Bazley's bounds for two particles on a sphere around a magnetic monopole, with dipolar repulsion

Two charged particles on a sphere that is pierced evenly by one flux quantum have H = ½(π₁² + π₂²) + V, with V = 3/r³ along the chord r, for unit radius. The π are kinetic momenta, every Landau level is kept, and there is no Zeeman term. E is the lowest level with total angular momentum 0, whose states are spatially antisymmetric.

Bounds are rounded outwards (lower ones down, upper ones up); a tiny safety margin can shift even round values. Gaps come from the printed numbers.

Write the state as f(r) times the free state in the lowest Landau level. On f, H = 1/2 + K + V, and means ⟨…⟩ have the weight r³ on [0, 2]. Here Krᵏ = ¼k(k + 4) rᵏ − k(k + 2) rᵏ⁻², so Kr² = −8 + 3r² and Kr⁴ = −24r² + 8r⁴. ⟨Krᵏ⟩ = 0 and ⟨r⟩ = 8/5 give ⟨r⁻³⟩ = 1/2, ⟨r⁻¹⟩ = 2/3, ⟨r²⟩ = 8/3, ⟨r³⟩ = 32/7, ⟨r⁴⟩ = 8, ⟨r⁵⟩ = 128/9, ⟨r⁶⟩ = 128/5, ⟨r⁷⟩ = 512/11, ⟨r⁸⟩ = 256/3, ⟨r⁹⟩ = 2048/13 and ⟨r¹¹⟩ = 8192/15.

K has eigenfunctions f₀ = 1, f₁ = 1 − (3/8)r² and f₂ = 1 − r² + (5/24)r⁴, at 0, 3 and 8, and ⟨f₁²⟩ = ⟨1 − (3/4)r² + (9/64)r⁴⟩ = 1 − 2 + 9/8 = 1/8 and ⟨f₂²⟩ = ⟨1 − 2r² + (17/12)r⁴ − (5/12)r⁶ + (25/576)r⁸⟩ = 1 − 16/3 + 34/3 − 32/3 + 100/27 = 1/27. If P projects on the first n, Schwarz's inequality gives Bazley's V ≥ P(PV⁻¹P)⁻¹P. K plus this smaller operator is an n × n matrix with all other levels untouched, so its levels are lower bounds. V⁻¹ = r³/3 needs
⟨f₀|r³|f₀⟩ = ⟨r³⟩ = 32/7
⟨f₀|r³|f₁⟩ = ⟨r³ − (3/8)r⁵⟩ = 32/7 − 16/3 = −16/21
⟨f₁|r³|f₁⟩ = ⟨r³ − (3/4)r⁵ + (9/64)r⁷⟩ = 32/7 − 32/3 + 72/11 = 104/231
⟨f₀|r³|f₂⟩ = ⟨r³ − r⁵ + (5/24)r⁷⟩ = 32/7 − 128/9 + 320/33 = 32/693
⟨f₁|r³|f₂⟩ = ⟨r³ − (11/8)r⁵ + (7/12)r⁷ − (5/64)r⁹⟩ = 32/7 − 176/9 + 896/33 − 160/13 = −1264/9009
⟨f₂|r³|f₂⟩ = ⟨r³ − 2r⁵ + (17/12)r⁷ − (5/12)r⁹ + (25/576)r¹¹⟩ = 32/7 − 256/9 + 2176/33 − 2560/39 + 640/27 = 3488/27027.
Normalized, V⁻¹ ≈ [[1.524, −0.7183, 0.07998], [−0.7183, 1.201, −0.6873], [0.07998, −0.6873, 1.162]], which is inverted before rounding.
n = 1 gives the level 3/(32/7) ≈ 0.656 < 3, so E − 1/2 ≥ 0.656.
For n = 2, inverting and adding K gives [[0.914, 0.547], [0.547, 4.160]], with lowest eigenvalue 2.537 − √(1.623² + 0.547²) ≈ 0.824 < 8, so E − 1/2 ≥ 0.824.
For n = 3, inverting and adding K gives [[1.0514, 0.8887, 0.4535], [0.8887, 5.0109, 1.1288], [0.4535, 1.1288, 9.4977]], with lowest eigenvalue 0.856 < 15, so E − 1/2 ≥ 0.855.

From above, ⟨1/r³ − (3/8)/r⟩ = 1/2 − 1/4 = 1/4 and ⟨1/r³ − (3/4)/r + (9/64)r⟩ = 1/2 − 1/2 + 9/40 = 9/40 give the Ritz matrix [[1.500, 2.121], [2.121, 8.400]], with lowest eigenvalue 4.95 − √(3.45² + 2.121²) ≈ 0.900. Here are the bounds on E − 1/2, with gaps relative to V's shift of this level, about 0.866.
n | lower | upper | gap
1 | 0.656 | 1.501 | 98%
2 | 0.824 | 0.901 | 8.9%
4 | 0.8631 | 0.8670 | 0.45%
8 | 0.865881 | 0.865921 | 0.0046%
16 | 0.8659004 | 0.8659053 | 0.00057%
32 | 0.865902420 | 0.865902449 | 3.3×10⁻⁶%
Inner projections and Rayleigh–Ritz on 16 powers of r, odd ones included (0.11 s), give 0.8659024423 ≤ E − 1/2 ≤ 0.8659024457. Altogether 1.3659024423 ≤ E ≤ 1.3659024457.